⁴⁹V in the f7/2–p3/2 shell model with a surface delta force, spin 5/2

⁴⁹V is modelled as three protons and six neutrons outside an inert ⁴⁰Ca core, in the finite basis of the orbits 0f7/2 and 1p3/2 at ε = 0 and 2.1 MeV. They interact only through the surface delta force −4πA δ(Ω₁₂), with all radial integrals set to 1 and A = 0.7 MeV for pairs of isospin 0 and 0.5 MeV for isospin 1. Bound E, the lowest of the 1,677 levels with spin I = 5/2.

Bounds are rounded outwards (lower ones down, upper ones up). Gaps come from the printed numbers, and each set of other percentages is rounded to sum to 100%, counting any unlisted rest.

Diagonal elements of the interaction V, in MeV:
f7/2–f7/2, J = 0…7: −2.00, −1.47, −0.48, −0.69, −0.23, −0.66, −0.12, −1.14
f7/2–p3/2, J = 2…5: −0.96, −1.07, −0.09, −1.87 (T = 0) and −1.03, 0, −0.32, 0 (T = 1)
p3/2–p3/2, J = 0…3: −1.00, −0.84, −0.20, −0.84
Between J = 0 pairs in f7/2, p3/2, V ≈ [−2.00, −1.41; −1.41, −1.00].

Average over all determinants of protons (f7/2)³, neutrons (f7/2)⁶. Pair counts times means of the unrounded V, isospin 0 then 1, are (81/8)·(−0.9333) + 25.875·(−0.2857) for f7/2–f7/2. With Σε = 0, this centroid, taken without regard to spin, is −16.84.

H is the sum over 36 pairs of V + (ε₁ + ε₂)/8, whose lowest eigenvalues, with their (J, T), are at least −2.845 (0, 1), −2.326 (5, 0), −2.300 (3, 0) and −2.128 (1, 0). So E ≥ 36·(−2.845) ≥ −102.42. By Sasaki's bound one pair state holds at most (9 − 1)/2 = 4 pairs, so filling the multiplets gives E ≥ 12·(−2.845) + 24·(−2.326) ≥ −89.97.

Minimizing ⟨H⟩ over two-body density matrices that obey necessary conditions gives a lower bound. Coupled to good angular momentum, the matrix has 30 entries, with ⟨I²⟩ = 35/4 (which fixes the spin only on average) and ⟨T²⟩ ≥ 15/4. D, Q and G require ⟨O†O⟩ ≥ 0 for O = aa, a†a† and a†a, and T1 and T2 require ⟨O†O + OO†⟩ ≥ 0 for a†a†a† and a†a†a, in blocks labelled by the rank and isospin of O. Where a row's optimum clearly violates a block not yet imposed, one is named. The last row gives up isospin averaging, to fix exactly Z = 3 valence protons.
conditions | blocks, largest size | E ≥ | gap | violated eigenvalue | time
D | 12, 3 | −67.98 | 510% | G(1, 0): −2.5 | 10 ms
DQ | 24, 3 | −67.98 | 510% | G(1, 0): −2.5 | 20 ms
DG | 28, 4 | −35.52 | 123% | T2(5/2, 1/2): −0.20 | 40 ms
DQG | 40, 4 | −35.52 | 123% | T2(5/2, 1/2): −0.20 | 50 ms
+T1 | 58, 12 | −34.48 | 111% | T2(1/2, 1/2): −0.20 | 0.1 s
+T2 | 79, 34 | −29.25 | 48% | – | 0.3 s
+sharp Z | 86, 68 | −27.55 | 28% | – | 2 s
From above, diagonalization (14,695 states, 0.9 s) gives −25.22. So −27.55 ≤ E ≤ −25.22 MeV, with the lower bound from the +sharp Z row, whose own certificate isn't printed. Gaps to that upper bound are shares of 8.38 MeV, the trial state's gain below the centroid.

In the trial state, the DQG certificate's squares make up its gap of 10.30 MeV (G 57%, D 43%). Of its 16 G blocks, these matter most. Listed, from unrounded values, are the lowest eigenvalue at the DQ optimum, the MeV lost if the block is dropped, its squares' value in the trial state, and the main transitions in its leading square.
block | eigenvalue | loss | value | transitions
(5, 0) | −1.51 | 1.8 | 1.31 | 52% p3/2→f7/2, 29% f7/2→p3/2, 19% f7/2→f7/2
(3, 0) | −2.47 | 1.6 | 0.76 | 78% f7/2→f7/2, 15% p3/2→f7/2, 7% f7/2→p3/2
(3, 1) | −0.59 | 1.2 | 2.47 | 43% p3/2→p3/2, 28% f7/2→f7/2, 20% p3/2→f7/2
(2, 1) | −0.26 | 0.43 | 0.64 | 61% p3/2→f7/2, 20% f7/2→f7/2, 16% p3/2→p3/2
(1, 0) | −2.47 | 0.34 | 0.25 | 78% f7/2→f7/2, 22% p3/2→p3/2
(5, 1) | −0.26 | 0.035 | 0.44 | 46% p3/2→f7/2, 30% f7/2→f7/2, 24% f7/2→p3/2

The orbits' occupations (uncertified), and the number of pairs in the fullest J = 0 isotriplet:
optimum | f7/2 | p3/2 | pairs
DQ | 6.18 | 2.82 | 21.31
DQG | 6.75 | 2.25 | 3.02
+T1 | 6.64 | 2.36 | 3.18
+T2 | 7.50 | 1.50 | 2.00
diagonalization | 7.44 | 1.56 | 1.45

The lowest level of each of these spins, with the same H, has these two lower bounds and upper bound:
I | DQG | +T2, proton number fixed exactly | E ≤
1/2 | −35.69 | −27.83 | −23.62
3/2 | −35.63 | −27.73 | −25.44
5/2 | −35.52 | −27.55 | −25.22
7/2 | −35.35 | −27.30 | −25.14
9/2 | −35.10 | −26.96 | −24.23
11/2 | −34.78 | −26.54 | −24.16
13/2 | −34.39 | −26.02 | −22.73
These figures can't order I = 1/2, 5/2, 7/2, 9/2, 11/2 or 13/2 against I = 3/2.